Barta bounds for the even (0,3) level of charges 1 and 1 in a plane at R = 3

An electron in ℝ² has H = −½Δ − 1/r_A − 1/r_B in atomic units, with A and B fixed 3 apart. With ξ = (r_A+r_B)/3 and η = (r_B−r_A)/3, the even (0,3) state is f(ξ)g(η), where f has no node and g has 3 nodes. We enclose its energy E without any integral.

Bounds are rounded outwards (lower ones down, upper ones up). Gaps come from the printed bounds.

For E = −(2/9)p², 2r_Ar_B(H−E) acts on fg as the sum of
X = −(ξ²−1)∂² − ξ∂ + p²(ξ²−1) − 6ξ and Y = −(1−η²)∂² + η∂ + p²(1−η²).
X's lowest eigenvalue α and Y's fourth β grow with p and cancel at this level, so α + β ≥ 0 at some p proves E ≥ −(2/9)p². Barta's inequality, applied between the nodes, keeps them within the ranges of Xf/f and Yg/g for trial functions with the right numbers of nodes. These ratios have poles unless Xf and Yg vanish at the nodes.

From below, take p = 0.91, t = (ξ−1)/(ξ+1) in [0,1), and f = (ξ+1)^(2.8) e^(−0.91ξ)h(t). Then Xf/f has the term (1.82×3.3 − 6)ξ ≥ 0.006, and the rest is −6.496 − 6.44t − [t(1−t)²h″ + (0.5 − 0.04t − 4.1t²)h′]/h. Put h = exp(∫v dt) with v = 1.53. That makes the rest
−7.261 − 8.720t + 10.955t² − 2.341t³,
whose turning and end values are −7.261 at t = 0, −9.182 at 0.47 and −7.367 at 1. Adding the ξ term's 0.006, α ≥ −9.18.
Put g = η(η+0.87)(η−0.87)exp(∫v dη) with v ≈ 0.075η, which makes Yg vanish at −0.87, 0 and 0.87. Then Yg/g = 0.828 − 0.828η² − (1−η²)(0.075 + 0.006η²) + η(0.075η) − (−8.777 − 0.450η²), the last bracket coming from differentiating the factor η(η+0.87)(η−0.87). That is
9.530 − 0.234η² + 0.006η⁴,
which runs from 9.530 at η = 0 to 9.302 at ±1. So β ≥ 9.30, α + β ≥ 0.12, and E ≥ −(2/9)(0.91)² ≥ −0.185. Here and below, coefficients are shown rounded, but each step and value uses the exact ones.

From above, take p = 0.6, and f = (ξ+1)^(4.5) e^(−0.6ξ)h(t). Then Xf/f has the term (1.2×5 − 6)ξ = 0, and the rest is −7.65 − 18t − [t(1−t)²h″ + (0.5 + 4.6t − 7.5t²)h′]/h. Put h = exp(∫v dt) with v = 6.2. That makes the rest
−10.75 − 84.96t + 123.38t² − 38.44t³,
whose turning and end values are −10.750 at t = 0, −27.526 at 0.43 and −10.770 at 1. So α ≤ −10.75.
Put g = η(η+0.87)(η−0.87)exp(∫v dη) with v ≈ 0.075η, which makes Yg vanish at −0.87, 0 and 0.87. Then Yg/g = 0.36 − 0.36η² − (1−η²)(0.075 + 0.006η²) + η(0.075η) − (−8.777 − 0.450η²)
= 9.062 + 0.234η² + 0.006η⁴,
which runs from 9.062 at η = 0 to 9.302 at ±1. So β ≤ 9.31, α + β ≤ −1.44, and E ≤ −(2/9)(0.6)² ≤ −0.0800.

At p = 0.91, α's floor −9.18 becomes −12.93 without the coefficient 1.53. At p = 0.91, β's floor 9.30 becomes 6.40 with the node ±0.87 at ±0.82 and 4.46 with the node ±0.87 at ±0.92. Without (ξ+1)^(2.8), Xf/f would fall like −5.09ξ and give no bound.

Tuning p, the nodes and the polynomials in the two exponents, of the listed degrees in t and η, gives these bounds on E. It starts from a fit to the finite-difference results below. The slack is how far the floors lie under α and β at the true p.
degrees | lower | upper | gap/(−E) | slack under α, β | time
0, 2 | −0.279 | −0.035 | 141% | 4, 0.001 | 80 ms
0, 4 | −0.279 | −0.035 | 141% | 4, 3×10⁻⁶ | 0.1 s
1, 6 | −0.179 | −0.105 | 43% | 0.3, <10⁻⁶ | 0.1 s
1, 8 | −0.179 | −0.105 | 43% | 0.3, <10⁻⁶ | 0.2 s
2, 10 | −0.176 | −0.164 | 6.9% | 0.1, <10⁻⁶ | 0.2 s
3, 14 | −0.1737 | −0.1685 | 3.0% | 0.04, <10⁻⁶ | 0.4 s
4, 18 | −0.1734 | −0.1720 | 0.81% | 0.02, <10⁻⁶ | 0.6 s

Finite differences, uncertified, give E ≈ −0.172888 and α = −β ≈ −9.391, with g vanishing at η ≈ ±0.871.